Bound states of a waveguide link with two leads

· ↑ · · · ·
· A B · ↑ ·
· C D E F G
H I J · · K
L M N · · ·

The lettered columns are 1, 2, 3, 1, 2 and 1 wide, and the rows, from the top, 2, 3, 3 and 2 high. Each arrow continues its row or column to infinity. With hard walls, bound the eigenvalues λₙ of −∇² below the continuum.

Bounds are rounded outwards (lower ones down, upper ones up). Gaps and binding energies come from the printed numbers.

The leads are 2 wide, so the continuum's edge is π²/4 = 2.467401. Cutting off the leads and separating these pieces, with Neumann conditions on all sides that aren't entirely wall, can only lower any level that lies below the edge:

piece | size | hard on | levels/π²
ABCD | 5×5 | left | (1/10)² + 0 = 1/100; (1/10)² + (1/5)² = 1/20; (3/10)² + 0 = 9/100; (3/10)² + (1/5)² = 13/100; (1/10)² + (2/5)² = 17/100; too high: (3/10)² + (2/5)² = 1/4
EF | 3×3 | bottom | 0 + (1/6)² = 1/36; (1/3)² + (1/6)² = 5/36; too high: 0 + (1/2)² = 1/4
GK | 1×6 | right, bottom, top | too high: (1/2)² + (1/6)² = 5/18
HIJLMN | 6×5 | left, right, bottom | (1/6)² + (1/10)² = 17/450; (1/6)² + (3/10)² = 53/450; (1/3)² + (1/10)² = 109/900; (1/3)² + (3/10)² = 181/900; too high: (1/2)² + (1/10)² = 13/50

With eleven values below 1/4, at most eleven levels lie there. Hard walls around ABCDIJMN (5×10, with 1/20, 2/25, 13/100, 17/100, 1/5 and 1/5) and EFG (4×3, with 25/144) prove at least seven.

Cut each lead off. A hard wall at the cut raises the levels. A Robin wall with the coefficient κ = √(t − ε), where t is that lead's threshold, can only lower any level that lies below the energy ε. With ε at the edge, finite elements (Lehmann–Goerisch from below, Ritz from above) bracket the count:

lead kept, in widths | Robin levels ≥ | hard levels ≤ | count | time
0 | 0.4078, 0.6686, 1.030, 1.170, 1.362, 1.534, 1.853, 2.095, 2.326, 2.661 | 0.4120, 0.6841, 1.208, 1.246, 1.420, 1.750, 1.908, 2.216, 2.504 | 8 to 9 | 0.5 s
1/2 | 0.4101, 0.6773, 1.143, 1.202, 1.383, 1.601, 1.880, 2.132, 2.351, 2.648 | 0.4104, 0.6783, 1.160, 1.210, 1.391, 1.633, 1.891, 2.169, 2.416, 2.730 | 9 | 0.6 s
3/2 | 0.4102, 0.6777, 1.151, 1.206, 1.387, 1.615, 1.885, 2.147, 2.364, 2.584 | 0.4103, 0.6778, 1.152, 1.207, 1.388, 1.617, 1.886, 2.152, 2.381, 2.681 | 9 | 0.7 s

Putting ε at each level gives the lower bounds below, and trial tails that decay at the rate κ give the upper ones. Binding is the edge minus the upper bound.

n | κ | lower | upper | binding/edge | gap/binding
1 | 1.434 | 0.410231 | 0.410233 | 83.4% | 9.7×10⁻⁵%
2 | 1.337 | 0.677788 | 0.677790 | 72.5% | 0.00011%
3 | 1.146 | 1.15171 | 1.15173 | 53.3% | 0.0015%
4 | 1.122 | 1.20622 | 1.20624 | 51.1% | 0.0016%
5 | 1.039 | 1.38709 | 1.38712 | 43.8% | 0.0028%
6 | 0.9226 | 1.61588 | 1.61591 | 34.5% | 0.0035%
7 | 0.7626 | 1.88564 | 1.88566 | 23.6% | 0.0034%
8 | 0.5639 | 2.14924 | 2.14930 | 12.9% | 0.019%
9 | 0.3098 | 2.37129 | 2.37134 | 3.89% | 0.052%

So exactly nine levels lie below the edge. The maps give the trial probabilities in percent (uncertified), with the sign of ψ, or ± where both signs matter.

n = 1, with under 1% in the leads:
 ·  1  3  ·  ·  ·
 · 11 31  1 <1 <1
 1 19 27  ·  · <1
<1  3  3  ·  ·  ·

n = 2, with under 1% in the leads:
  ·  +4  +9   ·   ·   ·
  ·  +7 +28  +2  +1  <1
 −1 −17 −16   ·   ·  <1
 <1  −7  −8   ·   ·   ·

n = 3, with 2% in the leads:
  ·  −9  −7   ·   ·   ·
  · −10 ±20 +15 +27  +2
 <1  −2  +5   ·   ·  <1
 <1  −1  <1   ·   ·   ·

n = 4, with 1% in the leads:
  ·  +4 +10   ·   ·   ·
  ·  ±8 ±16  +4  +9  +1
 <1 ±11 ±15   ·   ·  <1
 +1 +11  +9   ·   ·   ·

n = 5, with 1% in the leads:
  ·  <1  +1   ·   ·   ·
  ·  −4  ±2  −1 −10  −1
 −5 −28 +29   ·   ·  <1
 −1  −3 +14   ·   ·   ·

n = 6, with 3% in the leads:
  ·  +8  ±3   ·   ·   ·
  · +10 −25  ±1 +26  +3
 −1  ±5  +6   ·   ·  <1
 −1  −6  +2   ·   ·   ·

n = 7, with 1% in the leads:
  ·  −5 −17   ·   ·   ·
  · +18 ±14  <1  <1  <1
 −1 −10 ±12   ·   ·  <1
 +1  +9 +12   ·   ·   ·

n = 8, with 4% in the leads:
  · +16  ±9   ·   ·   ·
  ·  ±6 ±17  ±1  <1  <1
 ±1 ±11 ±15   ·   ·  <1
 +3 +10  −7   ·   ·   ·

n = 9, with 13% in the leads:
  · +10  −9   ·   ·   ·
  ·  +4 ±17 +13 ±11  −3
 ±1  ±5  ±5   ·   ·  <1
 −1  −4  +4   ·   ·   ·